Umbrella motion of the cyclopropyl radical

Let x measure the pyramidal distortion at the three-coordinate C in the cyclopropyl radical (SMILES [CH]1CC1), as mass-weighted distance from planarity along a relaxed path, in units of 0.86 √u Å. In cm⁻¹, on the whole line,

H = −22.8 d²/dx² + V, V = −1908x² + 1534x⁴.

V was fitted to B3LYP/def2-TZVPP energies for |x| ≤ 1.2 (rms error 30 cm⁻¹); the rounded numbers define H. Bound the lowest even and odd levels, E₀ and E₁, and their difference δ. All claims are about this model, not about experiment.

Bounds, including derived ones and any figure marked "at most", are rounded outwards (lower ones down, upper ones up). Widths, ratios and the percentage come from the printed numbers.

V has minima of −593.3 at x = ±0.789, with harmonic quantum 589.9. A tangent to V as a function of x² is an oscillator that lies under it:

V ≈ −603.1 + 15.636x² + 1534(x² − 0.627)².

Dropping the last term gives E₀ ≥ −585, from −603.1 + √(22.8·15.636). That falls short of the best upper bound below by 97% of the zero-point energy, 265.9. The tangent at x² = 0.66 gives E₁ ≥ −514, from −668.2 + 3√(22.8·116.88).

Bazley and Fox keep part of what was dropped: R² ≥ RPR for any projector P. For that take

V = −5537.74 + 3921.2x² + 1534(x² − 1.9)².

Its oscillator has states |n⟩ at −5537.74 + 299.004(2n + 1), and R = x² − 1.9 has ⟨n|R|n⟩ = 0.03813(2n + 1) − 1.9 and ⟨n + 2|R|n⟩ = 0.03813√((n + 1)(n + 2)). The rest of V is 1534R². With P on the first N states of a given parity, only finitely many levels move. For N = 1, R|0⟩ = −1.862|0⟩ + 0.05392|2⟩, so the even block is

[79.0, −154.0; −154.0, −4038.3],

with lowest eigenvalue at least −4045; the first unmoved even level is −2847. The smaller of the two bounds E₀, and is still below the tangent bound. Upper ends in the table are Ritz values in the same N + 1 states.

N | E₀ | E₁ | δ | width/final δ | time
1 | [−4045, −76] | [−3450, −52] | [−3374, 3993] | 540 | 7 ms
2 | [−2857, −200] | [−2268, −217] | [−2068, 2640] | 340 | 6 ms
4 | [−573, −321] | [−323, −311] | [−2, 262] | 19 | 8 ms
6 | [−327.94, −327.35] | [−313.86, −313.60] | [13.49, 14.34] | 0.062 | 9 ms
8 | [−327.3795, −327.3783] | [−313.6223, −313.6207] | [13.7560, 13.7588] | 0.00020 | 9 ms
10 | [−327.3784121, −327.3784062] | [−313.620864, −313.620851] | [13.757542, 13.757562] | 1.5×10⁻⁶ | 10 ms

The two brackets separate at N = 6. At N = 4 the lower bound on E₀ is off by at most 250 and the upper one by at most 6.4. The last row also gives E₂ in [52.257234, 52.257280] and E₃ in [227.85057, 227.85064]. Since E₀ < V(0) = 0, the ground state of the cyclopropyl radical dips at planarity; the higher eigenvalues of the last row's matrices show that exactly 2 levels lie below the barrier. The splitting is 412.44 to 412.45 GHz. E₃ − E₂ is 13 times δ. The semiclassical estimate 589.9·exp(−2.380)/√(eπ) = 18.7, with the barrier integral at the harmonic level, is 1.36 times δ.

With the same V and other masses, and R chosen afresh for each:

change | kinetic coefficient | N | E₀ | δ | lower end/13.757542
D for H on the three-coordinate C | 13.7 | 10 | [−378.692, −378.691] | [2.7537, 2.7538] | 0.200
T for H on the three-coordinate C | 10.6 | 12 | [−402.281, −402.280] | [1.0288, 1.0290] | 0.0748

Gaps and ratios use the printed bounds unless stated. Intermediate decimals and uncertified values are each rounded from full precision. The final bounds are the row N = 10, and the worked block is the row N = 1.